14 spin-polarized fermions on Haldane's sphere at 2l = 21 with Gaussian repulsion in the n = 1 level

N = 14 spin-polarized fermions share the 22 orbitals of one Landau level on a sphere, a finite shell with l = 21/2. That is the value 2l = (3/2) N of the conjugate Laughlin ν = 2/3 state. With n_m the number of pairs of angular momentum 2l − m (m odd), and Haldane's pseudopotentials V_m as coefficients,
H = 0.446 n₁ + 0.296 n₃ + 0.194 n₅ + 0.127 n₇ + 0.083 n₉ + 0.056 n₁₁ + 0.039 n₁₃ + 0.028 n₁₅ + 0.022 n₁₇ + 0.019 n₁₉ + 0.017 n₂₁.
These are the rounded values for exp(−r²/8) in the n = 1 Landau level, with r the chord in magnetic lengths ℓ and radius √(19/2). There is no neutralizing background. Bound the ground-state energy E.

Bounds are rounded outwards (lower ones down, upper ones up), and the certificate's constant down. Gaps come from the printed numbers, and the shares of the excess are rounded to sum to 100%.

The 11 numbers n_m ≥ 0 sum to 91. Spread evenly over the pair states they give 17.298, the mean energy of all 319,770 states. The occupations 0111111000001111111100 of the L_z orbitals give E ≤ 16.564. An unrestricted determinant (0.4 s) gives E ≤ 16.470. The best vector in 8,512 occupation states (1 s) gives E ≤ 16.296. Gaps to the best upper bound are given as shares of the 1.002 gained below that mean.

Minimizing ⟨H⟩ over mean n_m, under conditions that every state obeys, bounds E from below. The rank-k density multipole has the square G_k = 14 + 2 Σ R_k(m) n_m ≥ 0, where the 6j symbol in R_k(m) = 22(−1)^m{21/2 21/2 21−m; 21/2 21/2 k} makes it a polynomial in x = (21 − m)(22 − m)/241.5 − 1: R₁ = x, R₂ = (483 x² + 2 x − 161)/320. The eight holes form h_m = n_m − (3/11) w_m ≥ 0 pairs in a channel of w_m states, so n₁ ≥ 123/11, n₃ ≥ 111/11, n₅ ≥ 9 and so on.
With G₁ alone, the minimum 12.827 has n₅ = 588/31 and n₇ ≈ 72.03, where R₁ ≈ 0.126, −0.130 and G₁ = 0. Dually, with rounded multipliers, every V_m ≥ 0.1610 + 0.2610 R₁, and Σ R_k n_m ≥ −7, so E ≥ 91·0.1610 − 7·0.2610 ≥ 12.824.
With G₁ and G₂ alone, the minimum 15.863 has n₃ ≈ 19.77, n₅ ≈ 49.72 and n₂₁ ≈ 21.51, where R₂ ≈ −0.239, −0.478, 1.000 and G₁ = G₂ = 0. Dually, again with rounded multipliers, every V_m ≥ 0.2026 + 0.2767 R₁ + 0.0911 R₂, so E ≥ 91·0.2026 − 7·0.3678 ≥ 15.862.
With G₁, …, G₃ alone, the minimum 16.234 has n₁ ≈ 16.54, n₅ ≈ 31.46, n₉ ≈ 30.66 and n₂₁ ≈ 12.34, where R₃ ≈ −0.083, −0.198, 0.422, −1.000 and G₁ = G₂ = G₃ = 0.
With G₁, …, G₅ alone, the minimum 16.238 has n₁ ≈ 15.76, n₅ ≈ 35.95, n₉ ≈ 21.81, n₁₅ ≈ 11.58 and n₂₁ ≈ 5.90, where R₅ ≈ −0.468, 0.260, −0.338, 0.373, −1.000 and G₁ = G₂ = G₃ = G₅ = 0.
Each row gives the bound, and the multipole that its minimum violates most, both from unrounded n_m.
conditions | E ≥ | gap | worst multipole | time
G_k, k ≤ 1 | 12.827 | 346% | G₂ = −73 | <1 ms
G_k, k ≤ 2 | 15.863 | 43% | G₃ = −67 | <1 ms
G_k, k ≤ 3 | 16.234 | 6.2% | G₅ = −31 | <1 ms
G_k, k ≤ 4 | 16.234 | 6.2% | G₅ = −31 | 1 ms
G_k, k ≤ 5 | 16.238 | 5.8% | G₁₃ = −16 | 1 ms
G_k, k ≤ 6 | 16.238 | 5.8% | G₁₃ = −16 | 2 ms
G_k, k ≤ 8 | 16.241 | 5.5% | G₁₁ = −16 | 2 ms
G_k, k ≤ 10 | 16.241 | 5.5% | G₁₁ = −16 | 3 ms
G_k, k ≤ 12 | 16.246 | 5.0% | G₁₃ = −9.0 | 4 ms
G_k, k ≤ 16 | 16.248 | 4.8% | G₁₇ = −4.7 | 5 ms
G_k, k ≤ 20 | 16.250 | 4.6% | all ≥ 0 | 7 ms
all G_k, holes | 16.254 | 4.2% | all ≥ 0 | 7 ms
Onsager's choice, subtracting the potential's own multipole expansion, gives 16.214 (gap 8.2%).

A rounded certificate for the full linear program subtracts
0.13948 G₁ + 0.04941 G₂ + 0.00539 G₃ + 0.00006 G₇ + 0.00019 G₁₂ + 0.00036 G₁₃ + 0.00008 G₁₇ + 0.00069 h₁₁ + 0.00085 h₁₃ + 0.00017 h₁₇
from H, leaving the constant −2.72127 and pair energies ≥ 0.20852. So E ≥ 91·0.20852 − 2.72127 ≥ 16.254. The best trial state's excess of 0.042 over that sits, by unrounded values, in G₂ (49%), G₃ (32%), h₁₃ (5%), h₁₁ (4%) and G₁₃ (4%), with the other 6% in smaller terms.

For cubic O, O†O + OO† has no three-body part, so it constrains the n_m too. Its positivity for O = a†a†a† (T1: 27 blocks up to 4×4, 70 ms) gives 16.255 (gap 4.1%). Adding O = a†a†a (T2: 31 blocks up to 11×11, 0.1 s) gives 16.283 (gap 1.3%). In all, 16.283 ≤ E ≤ 16.296, with the lower bound from the run with T2, whose own certificate isn't printed.

The mean n_m for m ≤ 19 at each optimum, and the structure factor from all the unrounded n_m (uncertified):
m | x | spread evenly | linear program | + T1, T2 | best trial
1 | 0.74 | 16.15 | 12.20 | 11.41 | 11.27
3 | 0.42 | 14.58 | 13.54 | 17.04 | 17.78
5 | 0.13 | 13.00 | 19.07 | 14.77 | 14.24
7 | −0.13 | 11.42 | 8.45 | 11.79 | 11.22
9 | −0.35 | 9.85 | 15.25 | 9.65 | 9.63
11 | −0.54 | 8.27 | 5.73 | 7.98 | 8.42
13 | −0.70 | 6.70 | 4.64 | 6.61 | 7.01
15 | −0.83 | 5.12 | 3.74 | 5.31 | 5.38
17 | −0.92 | 3.55 | 2.45 | 3.82 | 3.67
19 | −0.98 | 1.97 | 3.49 | 2.17 | 2.00
G_k/14 for k = 1, …, 12, linear program: 0, 0, 0, 1.43, 0.06, 1.12, 0, 0.53, 0.39, 1.32, 0.02, 0.
+ T1, T2: 0.00, 0.02, 0.15, 0.72, 0.82, 0.73, 0.61, 0.49, 0.40, 0.34, 0.29, 0.28.
Best trial: 0.00, 0.03, 0.18, 0.57, 0.89, 0.80, 0.62, 0.48, 0.37, 0.29, 0.26, 0.27.

Adding ⟨H⟩ ≤ 16.296 and extremizing each quantity proves that every ground state has 11.18 ≤ ⟨n₁⟩ ≤ 12.73, 13.55 ≤ ⟨n₃⟩ ≤ 18.63, 6.60 ≤ ⟨G₅⟩ ≤ 16.55 and G₁ ≤ 0.0888. As L(L + 1) = 120.75 G₁, its angular momentum is L ≤ 2, out of a possible 56.